Dicke model of 5 + 10 + 50 qubits with a direct dipole coupling

Qubits with Pauli matrices X, Y, Z form groups of N = 5, 10 and 50, and Σₛ sums over group s. They couple to an untruncated mode through q = a + a† and yₛ = ΣₛXᵢ/√Nₛ. In units of a's quantum,
H = a†a + 0.25Σ₁Zᵢ + 0.75Σ₂Zᵢ + 2Σ₃Zᵢ + 0.25qy₁ + 0.3qy₂ + 0.2qy₃ + 0.1y₁y₃.
Enclose the ground energy E over all spin sectors, and ⟨q²⟩.

Bounds and percentage ranges are rounded outwards (lower ends down, upper ends up), and product states' energies are rounded up. Gaps and percentage errors come from the printed numbers.

With |A|² = A†A, a†a = |a − a†|²/4 + q²/4 − 1/2, so the commuting coordinates x = (q, y₁, y₂, y₃) have the potential xᵀKx/4, with K = [1, 0.5, 0.6, 0.4; 0.5, 0, 0, 0.2; 0.6, 0, 0, 0; 0.4, 0.2, 0, 0]. The qubits' splittings are Δ = 0.5, 1.5, 4. If each group were an oscillator (Holstein–Primakoff), the squared frequencies would be the eigenvalues of diag(1, 0.5, 1.5, 4)(K + diag(0, 0.5, 1.5, 4)), so z⁴ − 19.5z³ + 57.6775z² − 36.80625z + 2.2032 = 0 and z ≈ 0.0667, 0.795, 2.59, 16.0. The unrounded roots estimate E as (Σ√z − 7)/2 − 108.75 ≈ −108.86738. A product state with ⟨X⟩ = 0, 0, 0, and each mode in its best Gaussian state, gives E ≤ −108.7500. Ritz's method on 3822 permutation-symmetric states about it gives E ≤ −108.8609, a gain of C ≈ 0.111.

From below, subtract |A|²/4 for one operator A on each mode and each qubit, as if the ground state were a Gaussian in x.
For a: A = (a − a†) + 0.898q + 0.384y₁ + 0.258y₂ + 0.08y₃. Its commutator leaves (0.898 − 1)/2 = −0.051.
For a qubit of group 1: A = −icY + 0.742(X − y₁/√5) + (0.259q + 0.625y₁ − 0.035y₂ + 0.025y₃)/√5. Its own X has the weight 0.742 + (0.625 − 0.742)/5 = 0.7186, so c = 0.5/0.7186 ≈ 0.69580 makes the commutator supply 0.25Z. In the sum over the group, Σ(X − y/√N)² = N − y² and its cross terms cancel, so the group costs 5(c² + 0.742²)/4 ≤ 1.2934.
For a qubit of group 2: A = −icY + 1.232(X − y₂/√10) + (0.313q − 0.063y₁ + 1.203y₂ − 0.004y₃)/√10. Its own X has the weight 1.232 + (1.203 − 1.232)/10 = 1.2291, so c = 1.5/1.2291 ≈ 1.2204, and the cost is 10(c² + 1.232²)/4 ≤ 7.5181.
For a qubit of group 3: A = −icY + 2.001(X − y₃/√50) + (0.161q + 0.076y₁ − 0.007y₂ + 1.998y₃)/√50. Its own X has the weight 2.001 + (1.998 − 2.001)/50 = 2.00094, so c = 4/2.00094 ≈ 1.99906, and the cost is 50(c² + 2.001²)/4 ≤ 100.0031.
Let W's rows be the linear forms in x that end each A. What is left of K is
K + diag(0, 0.742², 1.232², 2.001²) − WᵀW = [0.002625, 0.000776, 0.001969, 0.001259; 0.000776, 0.002738, −0.000876, 0.001555; 0.001969, −0.000876, 0.002777, −0.000967; 0.001259, 0.001555, −0.000967, 0.004956].
That is positive semidefinite, with the nonzero pivots 0.0026, 0.0025, 4.5e-4, 4.8e-4, so E ≥ −0.051 − 1.2934 − 7.5181 − 100.0031 = −108.8656.

With more digits, and with parts of W left out:
restriction | lower bound | gap/C | time
no x in the mode's A (adiabatic) | −109.253 | 3.5 | 20 ms
W diagonal | −109.728 | 7.8 | 20 ms
no q in the qubits' A | −108.979 | 1.1 | 20 ms
no y in the mode's A | −108.984 | 1.1 | 20 ms
no restriction | −108.8624 | 0.014 | 20 ms
The oscillator estimate is too low by 4.4% to 5.9% of C.

Re-optimized squares give H + 0.01q² ≥ −108.8475 and H − 0.01q² ≥ −108.878. Subtracting E ≤ −108.8609 and dividing shows 1.34 ≤ ⟨q²⟩ ≤ 1.71 in the ground state, where a's vacuum has 1.

With one thing changed, and C taken afresh in each row:
change | product state's ⟨X⟩ | its energy | oscillator estimate | E | gap/C
mode–qubit couplings × 0.25 | 0, 0, 0 | −108.7500000 | −108.7574931 | [−108.7574834, −108.7574787] | 6.3e-4
× 0.5 | 0, 0, 0 | −108.750000 | −108.774224 | [−108.774114, −108.774089] | 0.0010
× 0.75 | 0, 0, 0 | −108.75000 | −108.80627 | [−108.80556, −108.80538] | 0.0033
× 1.5 | 0.903, 0.523, 0.054 | −109.317 | unstable | [−109.520, −109.428] | 0.83
× 2 | 0.984, 0.848, 0.161 | −112.656 | unstable | [−112.823, −112.723] | 1.5
each N × 4 | 0, 0, 0 | −435.00000 | −435.11738 | [−435.11593, −435.11536] | 0.0049
each N × 20 | 0, 0, 0 | −2175.00000 | −2175.11738 | [−2175.11711, −2175.11692] | 0.0016